²⁵Ne in Elliott's model with Majorana exchange, spin–orbit coupling and pairing: Casimir bounds

²⁵Ne is modelled as two protons and seven neutrons in the sd shell, a finite basis of six oscillator orbitals, outside ¹⁶O. In MeV,
H = −0.05 Q·Q − M − 0.5 Σl·s − 0.4 P,
where Q = Σ √(16π/5) r²Y₂ is Elliott's quadrupole operator within the shell (oscillator length 1), M sums the exchange of positions over all pairs, Σl·s is the spin–orbit coupling, and P is isovector pairing, which has the eigenvalue 6 on one fully coherent L = S = 0 pair. Bound the ground-state energy E.

Bounds are rounded outwards (lower ones down, upper ones up). Gaps come from the printed numbers.

E is at least the sum of the terms' separate minima, which group theory bounds. Q·Q = 4C − 3L(L + 1) ≤ 4C, with the SU(3) Casimir C = λ² + μ² + λμ + 3λ + 3μ. The orbital symmetry is a Young diagram of 9 boxes, with at most four columns (for the four spin–isospin states), the first two holding at least 7. Its greatest C comes from giving its rows to orbitals (n_z, n_x, n_y) in an extreme order, with λ = Σ(n_z − n_x) and μ = Σ(n_x − n_y). For [4 2 2 1],
4·(2,0,0) + 2·(1,1,0) + 2·(1,0,1) + (0,2,0) = (12, 4, 2), so (λ, μ) = (8, 2) and C = 114.
Another order gives 4·(2,0,0) + 2·(1,1,0) + 2·(0,2,0) + (1,0,1) = (11, 6, 1), so (λ, μ) = (5, 5) and C = 105.
M is fixed by the diagram, as pairs in a row minus pairs in a column: 8 − 9 = −1.
The best eight of the ten diagrams are:
diagram | quanta | (λ, μ) | C | M | −0.2 C − M
[4 2 2 1] | (12, 4, 2) | (8, 2) | 114 | −1 | −21.8
[3 3 2 1] | 3·(2,0,0) + 3·(1,1,0) + 2·(1,0,1) + (0,2,0) = (11, 5, 2) | (6, 3) | 90 | −3 | −15
[4 2 1 1 1] | 4·(2,0,0) + 2·(1,1,0) + (1,0,1) + (0,2,0) + (0,1,1) = (11, 5, 2) | (6, 3) | 90 | −4 | −14
[3 3 1 1 1] | 3·(2,0,0) + 3·(1,1,0) + (1,0,1) + (0,2,0) + (0,1,1) = (10, 6, 2) | (4, 4) | 72 | −6 | −8.4
[3 2 2 2] | 3·(2,0,0) + 2·(1,1,0) + 2·(1,0,1) + 2·(0,2,0) = (10, 6, 2) | (4, 4) | 72 | −6 | −8.4
[3 2 2 1 1] | 3·(2,0,0) + 2·(1,1,0) + 2·(1,0,1) + (0,2,0) + (0,1,1) = (10, 5, 3) | (5, 2) | 60 | −8 | −4
[4 1 1 1 1 1] | 4·(2,0,0) + (1,1,0) + (1,0,1) + (0,2,0) + (0,1,1) + (0,0,2) = (10, 4, 4) | (6, 0) | 54 | −9 | −1.8
[3 2 1 1 1 1] | 3·(2,0,0) + 2·(1,1,0) + (1,0,1) + (0,2,0) + (0,1,1) + (0,0,2) = (9, 5, 4) | (4, 1) | 36 | −12 | 4.8

Next, l·s is 1 in d5/2, 0 in s1/2 and −3/2 in d3/2. Filling in that order with protons and with neutrons, Σl·s ≤ [2·1] + [6·1 + 1·0] = 8. The SO(5) quasi-spin Casimir gives P = (9 − v)(21 − v)/8 + [t(t + 1) − T(T + 1)]/2, when v nucleons of isospin t are unpaired. For T ≥ 5/2, its greatest values are 16 at (v, t, T) = (1, 1/2, 5/2), 25/2 at (1, 1/2, 7/2), 11 at (3, 3/2, 5/2), 19/2 at (3, 1/2, 5/2) and 8 at (1, 1/2, 9/2). Together, E ≥ −21.8 − 0.5·8 − 0.4·16 = −32.2 MeV.

The density-matrix conditions DQG (⟨O†O⟩ ≥ 0 for O quadratic in the nucleon operators) and T1, T2 (⟨O†O + OO†⟩ ≥ 0 for cubic O), averaged over isospin with ⟨T²⟩ ≥ 35/4, treat the terms together. The caps Q·Q ≤ 456, M ≤ −1, Σl·s ≤ 8 and P ≤ 16 can be added to them. Gaps to the best upper bound are shares of the quadrupole energy's cap, 22.8 MeV, and the relaxations' means are uncertified.
method | bound | gap | ⟨Q·Q⟩ | ⟨M⟩ | ⟨Σl·s⟩ | ⟨P⟩ | time
separate minima | ≥ −32.20 | 33% | – | – | – | – | –
DQG | ≥ −45.94 | 93% | 700.44 | 3.27 | 0.00 | 19.12 | 80 ms
DQG, caps | ≥ −30.90 | 27% | 456.00 | −1.00 | 5.38 | 16.00 | 80 ms
DQG, T1, T2 | ≥ −32.60 | 35% | 518.38 | 1.38 | 0.67 | 12.41 | 0.7 s
DQG, T1, T2, caps | ≥ −29.23 | 20% | 456.00 | −1.00 | 2.69 | 15.20 | 0.8 s
Hartree–Fock | ≤ −21.31 | – | 400.80 | −1.04 | 0.64 | 5.00 | 0.3 s
diagonalization | ≤ −24.73 | – | 445.86 | −1.04 | 0.62 | 7.92 | 0.4 s

The DQG optimum exceeds Q·Q's cap by 244.44, M's cap by 4.27 and P's cap by 3.12. Adding one cap alone raises its bound to −34.61 for Q·Q, −37.37 for M and −45.01 for P, and the other changes nothing to these digits. With T1 and T2, the optimum exceeds Q·Q's cap by 62.38 and M's cap by 2.38. Bounding only the mean of T² admits states of lower isospin, for which these caps needn't hold. In the best trial state, the terms fall short of their caps by 0.05·(456 − 445.86) ≈ 0.51 MeV (Q·Q), 1·(−1 − (−1.04)) ≈ 0.04 MeV (M), 0.5·(8 − 0.62) ≈ 3.69 MeV (Σl·s) and 0.4·(16 − 7.92) ≈ 3.23 MeV (P). In all, −29.23 ≤ E ≤ −24.73 MeV, with the lower bound from the row for DQG, T1, T2 and caps, whose own certificate isn't printed. Since no other term can pass its cap, the ground state has ⟨Q·Q⟩ ≥ (24.73 − 1·(−1) − 0.5·8 − 0.4·16)/0.05 ≥ 306.